Lowest level of a polyomino of 13 squares with free and hard walls

· A · · · ·
B C D · · ·
· E F G H I
J K L M · ·

In the union of these 13 unit squares, a particle has the energy ∫|∇ψ|² + ∮αψ², so that ∂ψ/∂n + αψ = 0 on the boundary. Here α = ∞ (hard, ψ = 0) along the bottom of B; and α = 0 (free, or Neumann) on every other wall. Bound the lowest eigenvalue λ, in the continuum. Where is the coarse lower bound's slack?

Bounds are rounded outwards (lower ones down, upper ones up). Gaps come from the printed bounds.

Along a straight run of squares, the energy per unit probability is at least the lowest level of an interval with the same length and end coefficients.

direction | runs | length | α at the ends | level ≥
along x | A | 1 | 0, 0 | 0
along x | BCD | 3 | 0, 0 | 0
along x | EFGHI | 5 | 0, 0 | 0
along x | JKLM | 4 | 0, 0 | 0
along y | ACEK | 4 | 0, 0 | 0
along y | B | 1 | 0, ∞ | 2.4674
along y | DFL | 3 | 0, 0 | 0
along y | GM | 2 | 0, 0 | 0
along y | H, I, J | 1 | 0, 0 | 0

No square's two runs are cheaper than A's, so slicing gives only λ ≥ 0.

From above, try a piecewise bilinear ψ with these corner values:

 ·  6  5  ·  ·  ·  ·
 1  4  6  9  ·  ·  ·
 0  0  8 11 16 18 19
11 10 10 13 15 18 19
11 11 12 13 14  ·  ·

Summed over A to M, ∫|∇ψ|² = (12 + 60 + 192 + 78 + 376 + 78 + 84 + 40 + 6 + 4 + 16 + 34 + 16)/6 = 166 and ∫ψ² = (996 + 84 + 816 + 2640 + 1936 + 4008 + 6846 + 10120 + 12324 + 4162 + 4168 + 5200 + 6814)/36 = 10019/6. So λ ≤ 996/10019 ≤ 0.09942.

Hersch's method gives each shared edge its own number p, and adds p∫ψ² over that edge to the energy on one side and −p∫ψ² on the other, which changes nothing in total. Each square then separates into intervals with these Robin coefficients at their ends (α at walls), and λ is at least the lowest square's level. The table gives each interval's two coefficients and its ground state, with rounded constants and coordinates measured within the square, and adds up the exact levels, each rounded down.

square | x ends: ground state | y ends: ground state | level ≥
A | (0, 0): 1 | (0.05, 0): cos(0.222(1−y)) | 0.0491
B | (0, −1.42): cosh(1.55x) | (∞, 0): sin(πy/2) | −2.4122 + 2.4674 = 0.0552
C | (1.42, −0.24): sin(0.772x + 0.50) | (−0.43, −0.05): cosh(0.736(1−y) − 0.068) | 0.5952 − 0.5423 = 0.0529
D | (0.24, 0): cos(0.471(1−x)) | (−0.16, 0): cosh(0.411(1−y)) | 0.2219 − 0.1690 = 0.0529
E | (0, −0.14): cosh(0.383x) | (−0.15, 0.43): cos(0.444y + 0.33) | −0.1468 + 0.1968 = 0.0500
F | (0.14, −0.15): cosh(0.176x + 1.1) | (−0.07, 0.16): cos(0.277y + 0.25) | −0.0312 + 0.0764 = 0.0452
G | (0.15, −0.1): cos(0.186x − 0.68) | (0.01, 0): cos(0.0998(1−y)) | 0.0344 + 0.0099 = 0.0443
H | (0.1, −0.05): cos(0.210x − 0.44) | (0, 0): 1 | 0.0442
I | (0.05, 0): cos(0.222(1−x)) | (0, 0): 1 | 0.0491
J | (0, 0.05): cos(0.222x) | (0, 0): 1 | 0.0491
K | (−0.05, −0.04): cosh(0.301(1−x) − 0.13) | (0, 0.15): cos(0.378y) | −0.0908 + 0.1427 = 0.0519
L | (0.04, −0.06): cosh(0.150x + 0.27) | (0, 0.07): cos(0.262y) | −0.0226 + 0.0683 = 0.0457
M | (0.06, 0): cos(0.243(1−x)) | (0, −0.01): cosh(0.100y) | 0.0588 − 0.0101 = 0.0487

Hence λ ≥ 0.0442, set by H. Subdividing tightens this. Each row below uses the optimal p on its grid for the lower bound, and Rayleigh–Ritz with piecewise biquadratic functions for the upper one. Graded parts grow as 1:3:5:… from both ends.

parts per side | numbers p | functions | lower | upper | gap/upper | time
1 | 15 | 72 | 0.0481 | 0.0826 | 42% | 9 ms
2 equal | 82 | 248 | 0.0554 | 0.0777 | 29% | 30 ms
4 graded | 372 | 912 | 0.0631 | 0.0733 | 14% | 50 ms
8 graded | 1576 | 3488 | 0.0672 | 0.0715 | 6.0% | 0.2 s
16 graded | 6480 | 13632 | 0.0690 | 0.0708 | 2.5% | 0.8 s

With undivided squares, the best p makes all 13 levels equal, and their Lagrange multipliers act as probabilities. On the best trial state the 13 inequalities have a total slack of 0.0708 − 0.0481 ≈ 0.023. The shares, uncertified, are:

square | multiplier | trial probability | slack
I | 13.9% | 16.8% | 0.1%
H | 12.6% | 14.5% | 1.0%
G | 10.3% | 10.9% | 2.8%
M | 10.1% | 10.8% | 1.1%
L | 9.0% | 8.9% | 1.1%
J | 8.9% | 8.0% | 0.7%
K | 8.4% | 7.7% | 0.9%
F | 7.8% | 7.4% | 2.4%
D | 6.1% | 5.1% | 3.3%
E | 6.1% | 4.8% | 44.7%
A | 3.0% | 2.4% | 4.1%
C | 3.3% | 2.4% | 25.6%
B | 0.5% | 0.3% | 12.2%